The spinless Salpeter equation for a particle of mass 1 in the Pöschl–Teller well

In the continuum in three dimensions (ħ = c = 1), H = √(p² + 1) + V(r), with V = −1.2 sech²(0.25r). Bound the lowest level E for ℓ = 0, 1 and 3. Gaps are relative to the binding energy below 1.

Bounds are rounded outwards (lower ones down, upper ones up). Gaps and other percentages come from the printed numbers.

Two local substitutes for the root give lower bounds. One is Herbst's inequality, which in the sector ℓ is |p| ≥ C/r with C = 2Γ(ℓ/2 + 1)²/Γ(ℓ/2 + ½)². It's applied after √(p² + 1) ≥ s|p| + √(1 − s²) for any s in [0, 1]. The other uses that the square root is operator monotone: for any φ(r), 1 + p² ≥ M = 1 + φ′ + (2ℓ + 2)φ/r − φ², so H ≥ V + √M if M ≥ 0. From above, the root lies below each tangent (1 + p² + μ²)/(2μ), which gives a Schrödinger operator, and Ritz's method can take it exactly in momentum space. All bounds are proved in interval arithmetic. Brackets show the gap to the best bound on the other side.

For ℓ = 0, where the binding energy is about 0.729 (uncertified):
- With C = 2/π and s = 0.45, V + 0.45C/r ≥ −0.8614, with its minimum at r ≈ 1.3, and the mass adds about 0.8930, so E ≥ 0.031 (33%).
- φ = 9.7r/(25 + r²) gives M = 1 + 29.1/(25 + r²) − 113.49r²/(25 + r²)² and E ≥ 0.2660 (0.76%), tightest at r ≈ 2.1.
- φ = 8.23r/(25 + r²) + 0.2844r/√(25 + r²) gives M = 1 + 0.8532/√(25 + r²) + 24.69/(25 + r²) − 0.08088336r²/(25 + r²) − 4.965624r²/(25 + r²)^(3/2) − 84.1929r²/(25 + r²)² and E ≥ 0.2690 (0.35%), tightest at r ≈ 1.0 and 3.0.
- The best φ solves a Klein–Gordon problem: a validated node count shows 1 + p² ≥ max(0.2692 − V, 0)², so E ≥ 0.2692 (0.32%).
- The nonrelativistic tangent μ = 1 adds 1 to the level of p²/2 + V, at most −0.69528, so E ≤ 0.3048 (4.9%).
- The tangent μ = 1.22 adds about 1.01984 to the level of p²/2.44 + V, at most −0.73667, so E ≤ 0.2832 (1.9%).
- The radial function e^(−0.76r) has ⟨V⟩ ≈ −0.93315 and ⟨p²⟩ = 0.5776, so Jensen's inequality would put its kinetic term below 1.25603. Its momentum density, ∝ p²/(p² + 0.5776)⁴, gives about 1.22678, so E ≤ 0.2937 (3.4%).
- Polynomials of 4, 6 and 8 terms times e^(−1.5r) give E ≤ 0.271563, 0.271530 and 0.271529 (1.6 s).
So 0.2692 ≤ E ≤ 0.271529, a gap of 0.32%. The last Ritz step gained under 0.1% of that.

For ℓ = 1, where the binding energy is about 0.470 (uncertified):
- With C = π/2 and s = 0.61, V + 0.61C/r ≥ −0.4655, with its minimum at r ≈ 2.1, and the mass adds about 0.7924, so E ≥ 0.326 (43%).
- φ = 10r/(25 + r²) gives M = 1 + 50/(25 + r²) − 120r²/(25 + r²)² and E ≥ 0.5226 (1.5%), tightest at r ≈ 2.5.
- φ = 9.08r/(25 + r²) + 0.3393r/√(100 + r²) gives M = 1 + 1.6965/√(100 + r²) + 45.4/(25 + r²) − 0.11512449r²/(100 + r²) − 6.161688r²/((25 + r²)√(100 + r²)) − 0.3393r²/(100 + r²)^(3/2) − 100.6064r²/(25 + r²)² and E ≥ 0.5274 (0.48%), tightest at r ≈ 1.8 and 3.9.
- The best φ gives E ≥ 0.5276 (0.44%).
- The nonrelativistic tangent μ = 1 adds 1 to the level of p²/2 + V, at most −0.41326, so E ≤ 0.5868 (13%).
- The tangent μ = 1.32 adds about 1.03879 to the level of p²/2.64 + V, at most −0.49475, so E ≤ 0.5441 (3.5%).
- The radial function r e^(−0.9r) has ⟨V⟩ ≈ −0.77567 and ⟨p²⟩ = 0.81, so Jensen's inequality would put its kinetic term below 1.34537. Its momentum density, ∝ p⁴/(p² + 0.81)⁶, gives about 1.31848, so E ≤ 0.5429 (3.3%).
- Polynomials of 4, 6 and 8 terms times r e^(−1.5r) give E ≤ 0.529719, 0.529656 and 0.529653 (1.7 s).
So 0.5276 ≤ E ≤ 0.529653, a gap of 0.44%. The last Ritz step gained 0.15% of that.

For ℓ = 3, where the binding energy is about 0.0691 (uncertified):
- With C = 9π/8 and s = 0.61, V + 0.61C/r ≥ 0, with its minimum at r → ∞, and the mass adds about 0.79240, so E ≥ 0.792 (202%).
- φ = 9.95r/(25 + r²) gives M = 1 + 89.55/(25 + r²) − 118.9025r²/(25 + r²)² and E ≥ 0.9286 (4.0%), tightest at r ≈ 4.1.
- φ = 9.74r/(25 + r²) + 0.1148r/√(400 + r²) gives M = 1 + 1.0332/√(400 + r²) + 87.66/(25 + r²) − 0.01317904r²/(400 + r²) − 2.236304r²/((25 + r²)√(400 + r²)) − 114.3476r²/(25 + r²)² − 0.1148r²/(400 + r²)^(3/2) and E ≥ 0.9301 (1.8%), tightest at r ≈ 3.2 and 6.0.
- The best φ gives E ≥ 0.9302 (1.7%).
- The nonrelativistic tangent μ = 1 adds 1 to the level of p²/2 + V, at most −0.00534, so E ≤ 0.9947 (93%).
- The tangent μ = 1.39 adds about 1.05471 to the level of p²/2.78 + V, at most −0.10838, so E ≤ 0.9464 (23%).
- The radial function r³ e^(−r) has ⟨V⟩ ≈ −0.46173 and ⟨p²⟩ = 1, so Jensen's inequality would put its kinetic term below 1.41422. Its momentum density, ∝ p⁸/(p² + 1)¹⁰, gives about 1.39478, so E ≤ 0.9331 (4.2%).
- Polynomials of 4, 6 and 8 terms times r³ e^(−r) give E ≤ 0.931517, 0.931365 and 0.931351 (1.6 s).
So 0.9302 ≤ E ≤ 0.931351, a gap of 1.7%. The last Ritz step gained 1.2% of that.

The step from ℓ = 0 to ℓ = 1 is therefore between 0.2560 and 0.2605.